24 + 24 unequal charges on the sphere S³ with the Riesz repulsion 1/r²

48 classical particles lie on the unit sphere in ℝ⁴: 24 of kind A with charge q = 1 and 24 of kind B with charge q = 2. A pair at chord distance r has the energy qq′ times 1/r². Enclose the lowest total energy E₀.

Bounds are rounded outwards (lower ones down, upper ones up). Unless stated otherwise, gaps come from the printed bounds.

With t = x·y = 1 − r²/2, two unit charges have f(t) = 1/(2 − 2t). The zonal polynomials of S³ are P₁ = t, P₂ = (4t² − 1)/3, P₃ = 2t³ − t, P₄ = (16t⁴ − 12t² + 1)/5, … By the addition theorem, Σ_ij z_i z_j P_k(t_ij) ≥ 0 for any weights z.

First take z = q. Then any h = Σ c_k P_k ≤ f with c₁, c₂, … ≥ 0 gives E₀ ≥ [5184c₀ − 120h(1)]/2, as Σq = 72 and Σq² = 120. That is the Delsarte–Yudin problem for M = 216/5 ≈ 43.2 equal particles. If their low multipoles vanished, a particle's partners would have Σ t^j = M⟨t^j⟩ − 1, with the uniform average ⟨t^j⟩, that is −1, 9.8, −1, 4.4, −1, 2.375, … The best h of degree m touches f at the nodes t of their Gauss or Radau rule, with weights w, and proves 60 Σ w f. The table skips some m, and uses the unrounded t and w.
m | t (w) | f(t) | lower bound
1 | −0.024 (42.2) | 0.4884 | 1236
2 | −1 (8.25), 0.214 (33.95) | 0.2500, 0.6358 | 1418
3 | −0.521 (20.42), 0.442 (21.78) | 0.3288, 0.8965 | 1574
4 | −1 (2.84), −0.313 (22.62), 0.533 (16.74) | 0.2500, 0.3808, 1.070 | 1633.9
5 | −0.731 (9.57), −0.078 (20.11), 0.604 (12.52) | 0.2888, 0.4640, 1.261 | 1673.1
7 | −0.905 (2.58), −0.534 (11.79), 0.050 (17.1), 0.632 (10.73) | 0.2625, 0.3260, 0.5261, 1.358 | 1685.2

A single h touches f at the same t for all pairs, whatever their charges. Instead give pairs of the kinds a and b their own h_ab = c_ab + Σ G_k[a, b] P_k ≤ f. If the matrices G_k are positive semidefinite, each multipole term T_k = ½ Σ_ij q_i q_j G_k[a_i, a_j] P_k(t_ij) is nonnegative, and E is a constant plus Σ_pairs qq′(f − h_ab) + Σ T_k. A certificate of degree 4, checked in interval arithmetic, is
h_AA = 0.7072 + 0.982 P₁ + 0.865 P₂ + 0.62 P₃ + 0.279 P₄
h_AB = 0.7044 + 0.944 P₁ + 0.807 P₂ + 0.54 P₃ + 0.222 P₄
h_BB = 0.6989 + 0.908 P₁ + 0.753 P₂ + 0.472 P₃ + 0.178 P₄
The G_k pass an exact positivity test, with determinants 0.00052, 9.6×10⁻⁵, 0.0010, 0.00038. The constant is qq′c_ab for each pair, less ½q² Σ_k G_k[a, a] for each particle:
E₀ ≥ 276 × 0.7072 + 1152 × 0.7044 + 1104 × 0.6989 − 12 × 2.746 − 48 × 2.311 = 1634.3616.

Semidefinite programs give the best certificates. The middle columns are the dual optimum's nearest shell with at least 0.05 partners, as t (partners), and are uncertified.
degree | A around A | A around B | B around B | lower bound | seconds
1 | −0.005 (23) | −0.019 (24) | −0.033 (23) | 1236 | 0.08
2 | 0.242 (17.71) | 0.221 (19.66) | 0.199 (18.35) | 1419 | 0.1
4 | 0.587 (10.25) | 0.546 (8.54) | 0.503 (9.91) | 1635.6 | 0.2
6 | 0.713 (5.55) | 0.649 (5.59) | 0.578 (7.06) | 1688.93 | 0.3
8 | 0.732 (3.12) | 0.662 (6.46) | 0.579 (6.06) | 1692.72 | 0.4
13 | 0.729 (2.73) | 0.663 (6.67) | 0.588 (5.5) | 1693.53 | 0.7
22 | 0.729 (2.77) | 0.663 (6.64) | 0.588 (5.53) | 1693.53 | 1.4

The best of 800 numerical descents has its nearest pairs in these ranges (up to four in a row).
pairs | t (partners) | energy of all such pairs
A around A | 0.79 to −0.96 (23) | 191.062
A around B | 0.73 to −0.98 (24) | 810.336
B around B | 0.66 to 0.41 (6.08), 0.32 to 0.26 (0.33), 0.2 to −0.99 (16.58) | 695.263
So 1693.53 ≤ E₀ ≤ 1696.67. Relative to the correlation energy (the 835.3 saved over random positions), the gap is 1.4% with a single h of degree 7, and with matrices 55% at degree 1, 33% at 2, 7.3% at 4, 0.93% at 6, 0.47% at 8, 0.38% at 13 and 0.38% at 22.

From unrounded values, the last gap comes from f − h on AB pairs (22%), T₇ (14%), f − h on BB pairs (14%), f − h on AA pairs (13%) and other terms, each no larger (37% in all). In the degree-22 certificate, the top eigenvectors of G₁, G₂, …, times the charges, weight a B 1.86, 1.75, 1.61, 1.43, 1.21, 0.91, 0.48, −0.28 times as much as an A, against the charge ratio 2.